Bounds on BeLiHe⁷⁺ (line with spacings R and 3R/2, R = 0.8 bohr) carried over from other molecules

Two electrons move in the continuum around fixed nuclei: He, Be and Li lie on a line in that order, with spacings R and 3R/2, where R = 0.8. In atomic units Ĥ = h₁ + h₂ + 1/r₁₂, with h = −∇²/2 − 2/r_He − 4/r_Be − 3/r_Li. Energies omit the nuclear repulsion, 8/0.8 + 12/1.2 + 6/2 = 23. The point group is C∞v, of whose rotations about the z axis only multiples of 45° are used to sort the states. How well do certified results for other charges and sizes bound the energy E of its lowest singlet and triplet, with no new integral?

Bounds are rounded outwards (lower ones down, upper ones up), with L/κ and its weighted sum rounded down and the cost of missing charge up. Percentages come from the printed numbers.

Let another molecule have the certified lower bound L, and fit on some of these centres when enlarged κ times. Scaling gives κT − ΣZ/r + 1/r₁₂ ≥ L/κ with its charges Z, where T is the kinetic energy. From a library of solved molecules of comparable charge and size, a linear program picks some, with weights w that use no more repulsion than Ĥ has (Σw ≤ 1), and leave a share t = 1 − Σwκ ≥ 0 of T. If charges totalling z are missing once w is rounded down, they and tT are bounded like a hydrogenic atom, which costs z²/t for singlets and 5z²/(8t) for triplets. Then E is at least Σ wL/κ less that cost. Each row names a molecule, its charges and the centres that it is put on, and κ is the first two centres' distance here over that in the molecule (rounded up if irrational).

singlets of diatomics | L | κ | Z at He | Z at Be | Z at Li | L/κ | w
Li₂⁴⁺ (3, 3) on He, Be | −13.512 | 0.8/1.25 = 0.64 | 3 | 3 | 0 | −21.113 | 0.5
B₂⁸⁺ (5, 5) on Be, Li | −34.558 | 1.2/1 = 1.2 | 0 | 5 | 5 | −28.799 | 0.208
C₂¹⁰⁺ (6, 6) on He, Li | −44.857 | 2/1.25 = 1.6 | 6 | 0 | 6 | −28.036 | 0.023
C₂¹⁰⁺ (6, 6) on He, Li | −43.354 | 2/1.5 = 4/3 | 6 | 0 | 6 | −32.516 | 0.059
N₂¹²⁺ (7, 7) on Be, Li | −65.942 | 1.2/0.8 = 1.5 | 0 | 7 | 7 | −43.962 | 0.208
weighted sum |  | 3739/3750 | 1.992 | 3.996 | 2.988 | −28.2541 | 0.998

With z = 0.008 + 0.004 + 0.012 and t = 11/3750, E ≥ −28.2541 − 0.1964 = −28.4505.

singlets of up to three centres | L | κ | Z at He | Z at Be | Z at Li | L/κ | w
BeLiH⁶⁺ (1, 4, 3) on He, Be, Li | −19.694 | 0.8/1 = 0.8 | 1 | 4 | 3 | −24.618 | 0.114
Li₂He⁶⁺ (2, 3, 3) on He, Be, Li | −15.638 | 0.8/1 = 0.8 | 2 | 3 | 3 | −19.548 | 0.73
N₂¹²⁺ (7, 7) on Be, Li | −65.942 | 1.2/0.8 = 1.5 | 0 | 7 | 7 | −43.962 | 0.021
FB¹²⁺ (9, 5) on Be, Li | −96.031 | 1.2/0.5 = 2.4 | 0 | 9 | 5 | −40.013 | 0.062
FC¹³⁺ (9, 6) on Be, He | −107.442 | 0.8/0.4 = 2 | 6 | 9 | 0 | −53.721 | 0.07
weighted sum |  | 0.9955 | 1.994 | 3.981 | 2.989 | −24.2410 | 0.997

With z = 0.006 + 0.019 + 0.011 and t = 0.0045, E ≥ −24.2410 − 0.2880 = −24.5290. From above, the library's best singlet trial function for this shape, that of LiHe₂⁵⁺ (2, 3, 2) on He, Be, Li, with κ = 0.8, has T ≤ 7.376, 1/r₁₂ ≤ 1.530 and Σ1/r ≥ 2.388 at He, 5.227 at Be and 1.289 at Li, so E ≤ 7.376/0.8² + (1.530 − 2·2.388 − 4·5.227 − 3·1.289)/0.8 ≤ −23.501.

triplets of diatomics | L | κ | Z at He | Z at Be | Z at Li | L/κ | w
Li₂⁴⁺ (3, 3) on He, Be | −12.860 | 0.8/1.25 = 0.64 | 3 | 3 | 0 | −20.094 | 0.478
B₂⁸⁺ (5, 5) on Be, Li | −34.001 | 1.2/1 = 1.2 | 0 | 5 | 5 | −28.335 | 0.242
CB⁹⁺ (6, 5) on Be, He | −46.157 | 0.8/0.6 = 4/3 | 5 | 6 | 0 | −34.618 | 0.011
C₂¹⁰⁺ (6, 6) on He, Li | −43.352 | 2/1.5 = 4/3 | 6 | 0 | 6 | −32.514 | 0.084
N₂¹²⁺ (7, 7) on Be, Li | −65.329 | 1.2/0.8 = 1.5 | 0 | 7 | 7 | −43.553 | 0.182
weighted sum |  | 74699/75000 | 1.993 | 3.984 | 2.988 | −27.5007 | 0.997

With z = 0.007 + 0.016 + 0.012 and t = 301/75000, E ≥ −27.5007 − 0.1908 = −27.6915.

triplets of up to three centres | L | κ | Z at He | Z at Be | Z at Li | L/κ | w
BLiH⁷⁺ (1, 5, 3) on He, Be, Li | −24.637 | 0.8/0.8 = 1 | 1 | 5 | 3 | −24.637 | 0.5
Li₃⁷⁺ (3, 3, 3) on He, Be, Li | −19.172 | 0.8/0.8 = 1 | 3 | 3 | 3 | −19.172 | 0.5
weighted sum |  | 1 | 2 | 4 | 3 | −21.9045 | 1

No charge is missing, so E ≥ −21.9045. From above, the library's best triplet trial function for this shape, that of LiHeH⁴⁺ (1, 3, 2) on He, Be, Li, with κ = 0.64, has T ≤ 6.645, 1/r₁₂ ≤ 0.556 and Σ1/r ≥ 1.169 at He, 3.581 at Be and 2.525 at Li, so E ≤ 6.645/0.64² + (0.556 − 2·1.169 − 4·3.581 − 3·2.525)/0.64 ≤ −20.778.

Solving this system directly shows the losses. In brackets is each bound's distance from the direct upper bound, relative to the ionization energy (the ion's ground energy, from a separate trial function, less this level's upper bound: −13.039 + 23.768 = 10.729 for ¹Σ⁺, −13.039 + 21.055 = 8.016 for ³Σ⁺):

spin | direct enclosure | direct, without electron repulsion | carried lower bounds | carried upper bound
singlet | [−23.7682461, −23.7681732] | −26.084 (22%) | −28.4505 (44%), −24.5290 (7.1%) | −23.501 (2.5%)
triplet | [−21.055707, −21.055512] | −21.931 (11%) | −27.6915 (83%), −21.9045 (11%) | −20.778 (3.5%)

The carried bounds alone put the triplet at least 1.5965 above the singlet.